An electron in a plane on a dipole of charges ±1 at a separation of 0.8: a short moment bootstrap, with its complete proof

An electron moves in the xz plane around two fixed point charges on the z axis: A, of charge 1, at z = −0.4, and B, of charge −1, at z = 0.4. Its distances are a from A and b from B. E is the ground-state energy. In atomic units, without the constant Coulomb energy between A and B,
  H = −∇²/2 + V, with V = 1/b − 1/a.
A large variational calculation gives E ≈ −0.77812 (computed), and the continuum starts at 0. The task is to bound E from below without a basis set, by a proof that can be checked by hand.

The configurations are |a − b| ≤ 0.8 ≤ a + b. Let c = (a² + b² − 0.64)/(2ab), the cosine of the angle between the directions to A and B. The lowest state is unique and has no nodes, so it is a function of a and b. With Δ = ∇²,
  |∇a|² = 1, |∇b|² = 1, ∇a·∇b = c, Δa = 1/a, Δb = 1/b.

Let ψ be the lowest state, ⟨X⟩ the mean of X with weight |ψ|², and g = ∇ ln ψ. For any function f, ⟨f(H − E)⟩ = 0, which after integrating by parts reads
  ⟨f|g|²/2 + f(V − E) − Δf/4⟩ = 0.
For any vector field Y, integrating by parts gives
  ⟨Y·g + div Y/2⟩ = 0,
where div(h∇v) = ∇h·∇v + hΔv. Here Y and ∇f must stay bounded near the charges, have no jumps, and grow at most like a power, so that no boundary term is left. The bootstrap keeps a few of these identities, forgets that they come from a wave function, and allows any probability distribution of the configuration and of g that satisfies them. The bound is the lowest energy of any allowed distribution. An identity that this distribution already satisfies can't improve it alone. One that it violates may not either, if other distributions tie with it. To prove a bound, add the identities with multipliers, so that f and Y become sums. Completing the square in g gives
  ⟨f(V − E) − Δf/4 + div Y/2 − |Y|²/(2f)⟩ ≤ 0, provided that f ≥ 0.
So if the function in these brackets is nowhere negative with E₀ in place of E, then (E − E₀)⟨f⟩ ≥ 0, and E ≥ E₀. “Proved” means that this was verified rigorously for all configurations by Bernstein subdivision. Proved bounds are rounded outwards. Limits are for ε → 0⁺, and a vanishing probability can still add to a mean that is large there. The distributions are rounded, so they meet even the kept identities only to within about 3% of their terms.

Each round scans a list of 18 simple identities for single additions, taking each f with its matching Y. It also looks for groups, by adding all the identities up to some degree and, if they gain, dropping the least useful in turn. It sets aside additions that gain too little, are numerically doubtful, or would bring more than 6 new identities or 12 in all. Of the rest it keeps the one with the largest estimate of ln(old gap/new gap)/(n + 1), even if another has a better bound. Here n is the number of identities added, and the gap is to the computed E. Any other additions shown are picked afterwards, and only if their bounds are worse and don't nearly tie.

Start with (1), (2) and (3):
  (1) f = 1: ⟨|g|²⟩/2 + ⟨1/b⟩ − ⟨1/a⟩ − E = 0.
  (2) Y = ∇a: ⟨∇a·g⟩ + ⟨1/a⟩/2 = 0.
  (3) Y = ∇b: ⟨∇b·g⟩ + ⟨1/b⟩/2 = 0.
With f = 1 and Y = 2.03∇a − 0.33∇b, E ≥ −1.45 is proved.

Round 1. Some of the candidate identities:
  (4) f = b: ⟨b|g|²⟩/2 − ⟨1/b⟩/4 + 1 − ⟨b/a⟩ − E⟨b⟩ = 0.
  (5) f = ab: ⟨ab|g|²⟩/2 − ⟨a/b⟩/4 − ⟨b/a⟩/4 + ⟨a⟩ − ⟨b⟩ − ⟨c⟩/2 − E⟨ab⟩ = 0.
  (6) Y = ab∇a: ⟨ab∇a·g⟩ + ⟨b⟩ + ⟨ac⟩/2 = 0.
  (7) Y = ab∇b: ⟨ab∇b·g⟩ + ⟨a⟩ + ⟨bc⟩/2 = 0.
Adding identities to those kept so far would give (computed):
  (4): E ≥ −0.91
  (5), (6) and (7): E ≥ −0.95
Keep (4). The optimum is near f = 1 + 0.299b and Y = 2.52∇a − 0.199∇b.
The search goes on, and adds identities in three more rounds. A short proof is then sought for each round in turn, from the last back, and this is the latest round that gives one. The best bound proved along the way, by Bernstein subdivision, is E ≥ −0.839, with f = 1 − 0.24a + 0.54b + 0.2ab − 0.2b² and Y = 2.5681∇a + (−0.28 − 0.15a)∇b.

No short proof is found for E₀ = −0.93, so settle for E₀ = −0.96. Try larger and larger scales for the multipliers, rounding them to whole numbers one at a time and optimizing the rest again. The shortest proof found has f = 15 + 4b and Y = 37∇a − 3∇b. Then
  Δf = 4/b
  div Y = 37/a − 3/b
  |Y|² = 1378 − 222c
  U = f(V − E₀) − Δf/4 + div Y/2 = 3.5/a + 12.5/b + 18.4 − 4b/a + 3.84b
No term of f is negative, so it remains to show that 2fU ≥ |Y|². Multiply by D = 25ab, which is positive:
  2DU = 625a + 175b + 920ab − 200b² + 192ab²
  D|Y|² = 1776 − 2775a² + 34450ab − 2775b²
  N = D(2fU − |Y|²) = −1776 + 9375a + 2625b + 2775a² − 18150ab + 475b² + 6560ab² − 800b³ + 768ab³
N/(Df²) is lowest near a = 0.14, b = 0.66, so try simple squares, including some that are small there, along with factors that can't be negative in any configuration, and choose among them by linear programming:
  N = 183(5 − 4b)²(−0.8 + a + b) + 829(2 − 3b)²(0.8 + a − b)/2 + 544(1 + 2a − 2b)² + 924a(1 − b)² + 256ab(2 − 3b)²/3 + 68/5 + 42a + 36b/5 + 599a² + 8ab/3 + 3b² + 3ab²/2 + 5b³/2
In the final forms, every term is a product of squares and of factors that are nonnegative in the allowed ranges, so N ≥ 0 everywhere, and E ≥ −0.96.